Is there a gap in the truncated ν = 1/3 Haldane pseudopotential on a thin cylinder?

Spinless fermions fill an infinite row of Landau orbitals, at any filling, with H = Σ(nᵢnᵢ₊₂ + κqᵢ†qᵢ), qᵢ = cᵢ₊₁cᵢ₊₂ − λcᵢcᵢ₊₃, κ = 1/4 and λ = 2/3. Each nᵢnᵢ₊₂ is shared equally by the two four-site terms that contain it. In occupation numbers H = Σhᵢ, where hᵢ acts on 4 consecutive sites as (13/36)P₁ + (1/2)P₂ + (3/4)P₃ + (11/18)P₄ + (49/36)P₅, with orthogonal projectors on
P₁: 3|0110⟩ − 2|1001⟩
P₂: the span of |0101⟩, |1010⟩
P₃: the span of |0111⟩, |1110⟩
P₄: the span of |1011⟩, |1101⟩
P₅: |1111⟩
Bound Δ, the infimum of the positive spectrum over all finite defects and domain walls between zero-energy states.

All bounds are rounded outwards (lower ones down, upper ones up), and the certificate's g − Σa is rounded down. The percentage width comes from the printed bounds, as does the percentage after “at least”, which is rounded down.

The moves conserve the count N(1). Up to period 3, the repeating pattern on which no term acts is 0.

Upper bounds. H maps a finite defect in such patterns only to other shapes and positions of it, and any positive level among these is at least Δ. A search of hundreds of defects for low levels gave these examples:
- …000 100011 000…, …000 1001001 000… and …000 110001 000… form a closed class, which stays in place. On it 36H = [[9,−6,0], [−6,8,−6], [0,−6,9]]. Here there is 1 zero mode, and the next level is 1/4.
- …000 11000011 000…, …000 100100011 000…, …000 110001001 000…, …000 1001001001 000… and …000 1000110001 000… form a closed class, which stays in place. On it 36H = [[18,−6,−6,0,0], [−6,13,0,−6,0], [−6,0,13,−6,0], [0,−6,−6,12,−6], [0,0,0,−6,9]]. Here there is 1 zero mode, and the next level is at most 0.2226, a root of 2592x³ − 3744x² + 1626x − 205.
- …000 1100011 000…, …000 10010011 000…, …000 11001001 000…, …000 10001101 000…, …000 10110001 000… and …000 100101001 000… form a closed class, which stays in place. On it 36H = [[18,−6,−6,0,0,0], [−6,17,0,−6,0,−6], [−6,0,17,0,−6,−6], [0,−6,0,49,0,0], [0,0,−6,0,49,0], [0,−6,−6,0,0,44]]. Here the lowest level is at most 0.2052, a root of 23328x⁴ − 82944x³ + 99666x² − 45083x + 5729.

On 5 sites, h₁+h₂ splits the strings on which it acts into connected classes:
00101 (and 1 more with this spectrum): 1/2
00110 01001 (and 1 more with this spectrum): [[9,−6], [−6,4]]/36, eigenvalues 0, 13/36
00111 (and 1 more with this spectrum): 3/4
01010 (and 1 more with this spectrum): 1
01011 (and 1 more with this spectrum): 10/9
01101 10011 (and 1 more with this spectrum): [[31,−6], [−6,4]]/36, characteristic polynomial 324x² − 315x + 22, eigenvalues (35 − 3√97)/72, (35 + 3√97)/72
01110: 3/2
01111 (and 1 more with this spectrum): 19/9
10111 (and 1 more with this spectrum): 49/36
11011: 11/9
11111: 49/18

On 7 sites, h₁+h₂+h₃+h₄ has these lowest classes:
0000101 (and 3 more with this spectrum): 1/2
0000110 0001001 (and 3 more with this spectrum): [[9,−6], [−6,4]]/36, eigenvalues 0, 13/36
0001101 0010011 (and 1 more with this spectrum): [[31,−6], [−6,4]]/36, characteristic polynomial 324x² − 315x + 22, eigenvalues (35 − 3√97)/72, (35 + 3√97)/72
0010110 0011001 0100101 (and 1 more with this spectrum): [[49,−6,0], [−6,13,−6], [0,−6,22]]/36, characteristic polynomial 23328x³ − 54432x² + 34722x − 5729, eigenvalues 0.257, 0.687, 1.39
0011010 0100110 0101001 (and 1 more with this spectrum): [[49,−6,0], [−6,13,−6], [0,−6,40]]/36, characteristic polynomial 11664x³ − 33048x² + 27405x − 5569, eigenvalues 0.301, 1.14, 1.39
0101101 0110011 1001011 (and 1 more with this spectrum): [[71,−6,0], [−6,13,−6], [0,−6,44]]/36, characteristic polynomial 11664x³ − 41472x² + 40923x − 9118, eigenvalues 0.314, 1.25, 1.99
0110001 1000110 1001001: [[9,0,−6], [0,9,−6], [−6,−6,8]]/36, eigenvalues 0, 1/4, 17/36

A short certificate, checked exactly, is M = 0.11{h₁,h₂} + 0.3{h₂,h₃} + 0.2{h₃,h₄} + 0.3{h₄,h₅} + 0.09{h₅,h₆} + 0.4{h₁,h₃} + 0.05{h₂,h₄} + 0.04{h₃,h₅} + 0.51{h₄,h₆} + 0.15{h₁,h₄} + 0.7{h₂,h₅} + 0.15{h₃,h₆} + 0.5{h₁,h₅} + 0.5{h₂,h₆} + {h₁,h₆} + ΣᵢΣ_P aᵢ(P) g(P) Pᵢ ≥ 0, where h = Σg(P) P:
projector | g | a₁, a₂, a₃, a₄, a₅, a₆ | g − Σa
P₁ | 13/36 | 0.03, 0.1, 0.01, 0.01, 0.09, 0.03 | 0.0911
P₂ | 1/2 | 0.1, −0.15, 0.25, 0.25, −0.15, 0.11 | 0.09
P₃ | 3/4 | 0.4, −0.2, 0, 0, −0.2, 0.66 | 0.09
P₄ | 11/18 | 0.1, 0.2, −0.1, −0.07, 0.2, 0.19 | 0.0911
P₅ | 49/36 | 1, −0.4, 0, 0, −0.4, 1.07 | 0.0911
The anticommutators have total weight 1 at each distance up to 5, as in H², and farther terms commute and have products ≥ 0. So the translates of M add up to at most H² − 0.09H, and Δ ≥ 0.09.

Lower bounds. Let εₘ be the least nonzero level of m consecutive terms with open ends. Terms more than 3 apart commute, so their products are ≥ 0, and ‖h‖ ≤ 49/36. Squaring the block and adding its translates, as Knabe did, then gives Δ ≥ (mεₘ − 3² × 49/36)/(m − 3), which no length below makes positive. More flexibly, a semidefinite program makes Σᵢⱼhᵢhⱼ/(m − |i − j|) − γΣhᵢ/m + Y⊗1 − 1⊗Y ≥ 0 on the block, where Y acts on the excited states of m − 1 terms, within each class of strings that they connect. Over all translates Y cancels and only distant products are missing, so H² ≥ γH and Δ ≥ γ.
m | largest matrix | εₘ ≥ | in the class of | unknowns in Y | γ | seconds
4 | 3 | 0.0757 | 0001101 | 58 | 0.0912 | 0.3
5 | 6 | 0.0494 | 01100011 | 138 | 0.137 | 0.8
6 | 6 | 0.0494 | 001100011 | 327 | 0.138 | 2
7 | 10 | 0.0494 | 0001100011 | 760 | 0.172 | 4
8 | 10 | 0.0494 | 00001100011 | 1756 | 0.181 | 11
9 | 20 | 0.0494 | 000001100011 | 4051 | 0.181 | 31

What mattered at m = 8. Each version of that inequality is limited by a worst block state (uncertified), whose products at distance 0, 1, … add up to about the best γ, in units of its energy. With Y = 0 it has 14, 30, ≈0, 6, 6, ≈0, 30, 14% of its energy on successive terms (averaged over degenerate states), whereas Y forces equal shares.
version | % of its energy in the leading parts of h | products by distance | γ
Y = 0 | P₁: 71, P₄: 29 | 0.433, −0.368, ≈0, −0.096, ≈0, ≈0, ≈0, ≈0 | none
no products beyond distance 3 | P₁: 100 | 0.361, ≈0, ≈0, −0.222 | 0.138
full | P₁: 97, P₂: 3, P₄: <1 | 0.366, 0.007, −0.011, −0.186, ≈0, 0.0003, 0.005, 0.0004 | 0.181

So 0.181 ≤ Δ ≤ 0.2052, a width of 12% of the upper bound. The level ε₉ ≤ 0.0495, with 15, 31, ≈0, ≈0, 8, ≈0, ≈0, 31, 15% of its energy on successive terms (averaged over its degenerate states), lies at least 72% below Δ: the ends put it inside the bulk gap.